Choosing moments to bound the energy of a 10-site piece of the triangular lattice in the attractive Hubbard model

The sites, with one orbital each, lie on a triangular grid:

   1       2
 3   4   5   6
   7   8
     9  10

The 16 nearest-neighbour bonds are 3–4–5–6, 7–8–9–10, 1–3, 1–4, 2–5, 2–6, 3–7, 4–7, 4–8, 5–8, 7–9 and 8–10. The Hamiltonian is H = −t Σ hᵢⱼ + U Σ nᵢ↑nᵢ↓, where hᵢⱼ = Σσ (c†ᵢσ cⱼσ + h.c.) hops along a bond. Here t = −1 and U = −2, so energies are in units of |t|.

E₀ is the lowest energy of this finite lattice model with nine electrons. Which of 11 families of constraints raise a lower bound on it most cheaply?

Bounds are rounded outwards (lower ones down, upper ones up), and in the table of candidates, shares between 1.5% and 2% are rounded down. Unless stated otherwise, gaps and percentages come from the printed numbers.

The one-electron levels are −2.095, −1.732, −1.529, −1 (twice), 0 (twice), 1.732, 1.958 and 3.666, so nine free electrons leave an open shell, with three in the two orbitals at −1, at a total of −13.71. With the interaction, the best determinant found gives E₀ ≤ −17.943, and a Lanczos vector of spin 1/2 over 52,920 determinants gives E₀ ≤ −18.462. Their difference, 0.519, serves as the correlation energy.

A ground state chosen with total Sᶻ = ½ makes the matrix ⟨A†B⟩ positive semidefinite for A, B in any list of operators, and has ⟨A†(Σnᵢ − 9)⟩ = ⟨A†(Sᶻ − ½)⟩ = 0, so the least ⟨H⟩ under these conditions is a lower bound. The first list has 1, cᵢσ, nᵢ, nᵢ↑nᵢ↓, cᵢ↑cᵢ↓, the spins Sᵢ and their adjoints. Averaging over the four permutations of the sites that preserve H leaves 292 unknown moments, and the bound is −21.713, which up to rounding is the free value plus U for four pairs. No state has the optimal moments found. They make site 4 empty, single and double with probabilities p₀ = 0.454, p₁ = 0.000 and p₂ = 0.546, for which Cauchy–Schwarz limits √(⟨h₁₄⟩² + ⟨h₃₄⟩² + ⟨h₄₅⟩² + ⟨h₄₇⟩² + ⟨h₄₈⟩²) to √(8p₁)(√p₀ + √p₂) = 0.00, yet they have √(0.806² + 0.635² + 1.048² + 0.457² + 0.970²) = 1.82.

At site 3 the equations of motion are
  [c₃↑, H] = c₁↑ + c₄↑ + c₇↑ − 2n₃↓c₃↑,
  [n₃↓c₃↑, H] = −2n₃↓c₃↑ + (n₃↓c₁↑ − S⁻₃c₁↓ + c†₁↓c₃↑c₃↓) + (n₃↓c₄↑ − S⁻₃c₄↓ + c†₄↓c₃↑c₃↓) + (n₃↓c₇↑ − S⁻₃c₇↓ + c†₇↓c₃↑c₃↓).
They suggest some of these 11 candidates, each taken together with adjoints, spin-rotated images and i ↔ j:
- Hubbard operators: nᵢ↓cᵢ↑ on the 10 sites
- bond hops: c†ᵢσ cⱼσ′ on the 16 bonds
- bond pairs: cᵢσ cⱼσ′ on the 16 bonds
- spin-dressed electrons: Sᶻᵢcⱼ↑ + S⁻ᵢcⱼ↓ on the 16 bonds
- charge-dressed electrons: nᵢcⱼ↑ on the 16 bonds
- pair-dressed holes: c†ⱼ↓cᵢ↑cᵢ↓ on the 16 bonds
- assisted hops: Σσ (nᵢ,−σ − ½)c†ᵢσ cⱼσ on the 16 bonds
- distant charge dressings: nᵢcₖ↑ on the 16 pairs i, k two bonds apart
- distant pair dressings: c†ₖ↓cᵢ↑cᵢ↓ on the 16 pairs i, k two bonds apart
- three-site density matrices: ρ ⪰ 0 on the 28 connected triples
- stationarity conditions: ⟨[H, A†B]⟩ = 0, true of any eigenstate, for A and B of the form cᵢ↑ or nᵢ↓cᵢ↑

Each round tries every candidate left. The table gives the share of the remaining gap that it closes, and in brackets the moments that it adds. Of those that close at least 2% and a third of the round's largest share, the best per added moment is kept. A row ends when its family is kept, and too large means over 3500 moments. Nothing tried in round 6 reaches 2%, so we stop there. Figures for sets whose bounds aren't printed use unrounded values.

candidate | round 1 | round 2 | round 3 | round 4 | round 5 | round 6
Hubbard operators | 79% (124)
bond hops | 74% (937) | 24% (905) | 17% (799) | 5% (759)
bond pairs | 0% (446) | 0% (414) | 0% (370) | 0% (311) | 1% (197) | 1% (197)
spin-dressed electrons | 42% (679) | 30% (820) | 31% (1308) | too large | too large | too large
charge-dressed electrons | 0% (627) | 45% (747)
pair-dressed holes | 0% (584) | 23% (764) | 50% (1197)
assisted hops | 33% (811) | 4% (753) | 0.1% (694) | 0.5% (632) | too large | too large
distant charge dressings | 0% (601) | 5% (739) | 19% (946) | too large | too large | too large
distant pair dressings | 0% (559) | 7% (731) | 12% (1310) | too large | too large | too large
three-site density matrices | 65% (2295) | 41% (2199) | 29% (1880) | too large | too large | too large
stationarity conditions | 0% (152) | 1% (114) | 1% (114) | 1.7% (114) | 4% (82)

round | added | moments | largest block | seconds for the kept set | E₀ ≥ | gap/correlation energy
1 | Hubbard operators | 416 | 17 | 0.1 | −19.136 | 130%
2 | charge-dressed electrons | 1163 | 28 | 1.0 | −18.833 | 71%
3 | pair-dressed holes | 2360 | 44 | 5.9 | −18.646 | 35%
4 | bond hops | 3119 | 49 | 13 | −18.637 | 34%
5 | stationarity conditions | 3201 | 49 | 16 | −18.630 | 32%

The charge-dressed electrons work together with the Hubbard operators: they raise the bound by under 0.001 in round 1, but by 0.303 in round 2. Once the Hubbard operators are in, the gain from bond hops falls from 2.395 to 0.160. Leaving one family out of the final set multiplies its gap by 2.4 (Hubbard operators), 1.84 (charge-dressed electrons), 1.74 (pair-dressed holes), 1.08 (bond hops) and 1.04 (stationarity conditions).

Here are some uncertified moments of the optima found, beside the symmetry-averaged trial state's.

moment | round 1 | round 2 | round 5 | trial state
⟨n₁⟩ | 0.598 | 0.571 | 0.522 | 0.447
⟨n₂⟩ | 0.903 | 0.954 | 1.024 | 1.122
⟨n₃⟩ | 0.956 | 0.951 | 0.929 | 0.886
⟨n₄⟩ | 1.128 | 1.122 | 1.129 | 1.145
⟨n₅⟩ | 1.006 | 0.980 | 0.986 | 0.989
⟨n₁↑n₁↓⟩ | 0.185 | 0.166 | 0.129 | 0.069
⟨n₂↑n₂↓⟩ | 0.338 | 0.340 | 0.359 | 0.400
⟨n₃↑n₃↓⟩ | 0.332 | 0.317 | 0.290 | 0.241
⟨n₄↑n₄↓⟩ | 0.393 | 0.378 | 0.374 | 0.370
⟨n₅↑n₅↓⟩ | 0.336 | 0.309 | 0.303 | 0.292
⟨h₁₃⟩ | −0.917 | −0.849 | −0.805 | −0.749
⟨h₁₄⟩ | −0.756 | −0.752 | −0.741 | −0.712
⟨h₂₅⟩ | −0.745 | −0.736 | −0.725 | −0.700
⟨h₂₆⟩ | −1.165 | −1.198 | −1.346 | −1.579
⟨h₃₄⟩ | −0.648 | −0.642 | −0.631 | −0.621

The mean occupations per one-electron orbital, each rounded on its own, are:

level | round 1 | round 2 | round 5 | trial state
−2.095 | 1.953 | 1.961 | 1.956 | 1.955
−1.732 | 1.914 | 1.927 | 1.935 | 1.954
−1.529 | 1.858 | 1.885 | 1.889 | 1.933
−1.000 | 1.400 | 1.393 | 1.425 | 1.453
0.000 | 0.215 | 0.178 | 0.140 | 0.079
1.732 | 0.020 | 0.035 | 0.034 | 0.032
1.958 | 0.018 | 0.036 | 0.042 | 0.045
3.666 | 0.006 | 0.012 | 0.017 | 0.017

With the multipliers checked in interval arithmetic, the families kept give −18.630 ≤ E₀ ≤ −18.462. For other values of U, here is the bracket with the first list and Hubbard operators, and the share of it that one more family closes. Families that would need 1800 moments or more in the original model are left out.

U | −8 | 1 | 2 | 4 | 8 | 16
E₀ ≤ | −38.096 | −11.868 | −10.302 | −7.993 | −5.853 | −4.580
E₀ ≥ | −40.123 | −12.106 | −11.028 | −9.679 | −8.316 | −7.229
bond hops | 10% | 23% | 25% | 23% | 17% | 5%
bond pairs | 0% | 0.2% | 3% | 2% | 1% | 0%
spin-dressed electrons | 13% | 69% | 68% | 64% | 63% | 65%
charge-dressed electrons | 33% | 29% | 24% | 20% | 22% | 33%
pair-dressed holes | 22% | 22% | 14% | 6% | 4% | 2%
assisted hops | 2% | 7% | 13% | 17% | 30% | 47%
distant charge dressings | 7% | 5% | 3% | 2% | 2% | 2%
distant pair dressings | 8% | 4% | 2% | 1% | 1% | 1%
stationarity conditions | 1% | 2% | 2% | 1% | 1% | 1%